Is the ground state in a magnetic field rotationally symmetric?

(a) A particle in the plane has H = −∇² − BL + B²r²/4 + v, with L its angular momentum, B = 2 and v = 4r⁴ + 8/r². Let E(m) be its lowest energy with L = m. Without a field the ground state has m = 0. Prove or refute that it still has.
(b) As in (a), with B = 6.
(c) As in (a), with B = 10.

Bounds are rounded outwards (lower ones down, upper ones up). Differences and percentages come from the rounded numbers as printed.

(a) For ψ = rᵐe^(imθ)f(r) with m ≥ 0, f is a radial function in 2m + 2 dimensions with V = v + B²r²/4 − mB, and E(−m) = E(m) + 2mB.

For m = 1, V = 4r⁴ + r² − 2 + 8/r². The state f = r² e^(−ar²/2) has ⟨rⁿ⁺²⟩/⟨rⁿ⟩ = (n + 8)/(2a), and kinetic energy 4a/3. So ⟨H⟩ = 4a/3 + 80/a² + 4/a − 2 + 8a/3, which has a minimum near a = 3.52, and a = 7/2 gives E(1) ≤ 14/3 + 320/49 + 8/7 − 2 + 28/3 = 964/49 < 19.68.

For m = 0, V = 4r⁴ + r² + 8/r². For real W(r), integrating ‖ψ′ + Wψ‖² by parts gives H = A†A + U, with A = d/dr + W and U = V + div W − W², where div W = W′ + W/r (it is enough to treat ψ that vanish near r = 0). As A†A ≥ 0, E(0) ≥ inf U, and a number lies under U if the difference can be written with no negative term. With W = br + a, U = 4r⁴ + (1 − b²)r² − 2abr + 2b − a² + a/r + 8/r², and inf U is largest near a = −6.23 and b = 6.78. For W = 27r/4 − 31/5,
  div W = 27/2 − 31/(5r) and W² = 729r²/16 − 837r/10 + 961/25
  U = 4r⁴ − 713r²/16 + 837r/10 − 1247/50 − 31/(5r) + 8/r²
  r²(U − 99/5) = 4r⁶ − 713r⁴/16 + 837r³/10 − 2237r²/50 − 31r/5 + 8 = (r − 7/5)²[(r − 5/6)²(4r² + 268r/15 + 288/49) + 117r²/4802 + 520r/9261] + 53383r⁴/960400 + 491r³/85750 ≥ 0
so E(0) ≥ 99/5 = 19.8.

So the claim is false. Uncertified, the levels for m = 0 to 3 are 20.415, 19.556, 20.715 and 23.367. The proved E(0) − E(1) ≥ 19.8 − 19.68 = 0.12 is 14% of the numerical difference.

(b) For m = 3, V = 4r⁴ + 9r² − 18 + 8/r². Take f = φ = r² e^(−5r²/2), so that f′/φ = 2/r − 5r. Averaging over the normalized φ², ⟨rⁿ⁺²⟩/⟨rⁿ⟩ = (n + 12)/10, so ⟨1/r²⟩ = 1, ⟨r²⟩ = 6/5 and ⟨r⁴⟩ = 42/25. Then
  kinetic = ⟨25r² − 20 + 4/r²⟩ = 30 − 20 + 4 = 14
  potential = ⟨4r⁴ + 9r² − 18 + 8/r²⟩ = 168/25 + 54/5 − 18 + 8 = 188/25
and E(3) ≤ 14 + 188/25 = 538/25 = 21.52.

For m = 0, V = 4r⁴ + 9r² + 8/r². With W = ar², U = (4 − a²)r⁴ + 9r² + 3ar + 8/r², and inf U is largest near a = 2.00. For W = 2r²,
  div W = 6r and W² = 4r⁴
  U = 9r² + 6r + 8/r²
  r²(U − 564/25) = 9r⁴ + 6r³ − 564r²/25 + 8 = (r − 9/10)²(9r² + 111r/5 + 611/100) + 4(r − 873/1000)² + 149/62500 ≥ 0
so E(0) ≥ 564/25 = 22.56.

So the claim is false. Uncertified, the levels for m = 0 to 5 are 28.426, 23.851, 21.758, 21.435, 22.301 and 23.996. The proved E(0) − E(3) ≥ 22.56 − 21.52 = 1.04 is 15% of the numerical difference.

(c) For m = 5, V = 4r⁴ + 25r² − 50 + 8/r². Take f = φ = r e^(−3r²), so that f′/φ = 1/r − 6r. Averaging over the normalized φ², ⟨rⁿ⁺²⟩/⟨rⁿ⟩ = (n + 14)/12, so ⟨1/r²⟩ = 1, ⟨r²⟩ = 7/6 and ⟨r⁴⟩ = 14/9. Then
  kinetic = ⟨36r² − 12 + 1/r²⟩ = 42 − 12 + 1 = 31
  potential = ⟨4r⁴ + 25r² − 50 + 8/r²⟩ = 56/9 + 175/6 − 50 + 8 = −119/18
and E(5) ≤ 31 − 119/18 = 439/18 < 24.39.

For m = 0, V = 4r⁴ + 25r² + 8/r². With W = ar², U = (4 − a²)r⁴ + 25r² + 3ar + 8/r², and inf U is largest near a = 2.00. For W = 2r²,
  div W = 6r and W² = 4r⁴
  U = 25r² + 6r + 8/r²
  r²(U − 154/5) = 25r⁴ + 6r³ − 154r²/5 + 8 = (r − 7/10)²(25r² + 41r + 287/20) + 1937/2000 ≥ 0
so E(0) ≥ 154/5 = 30.8.

So the claim is false. Uncertified, the levels for m = 0 to 5 are 40.875, 32.792, 28.013, 25.508, 24.453 and 24.345. The proved E(0) − E(5) ≥ 30.8 − 24.39 = 6.41 is 39% of the numerical difference.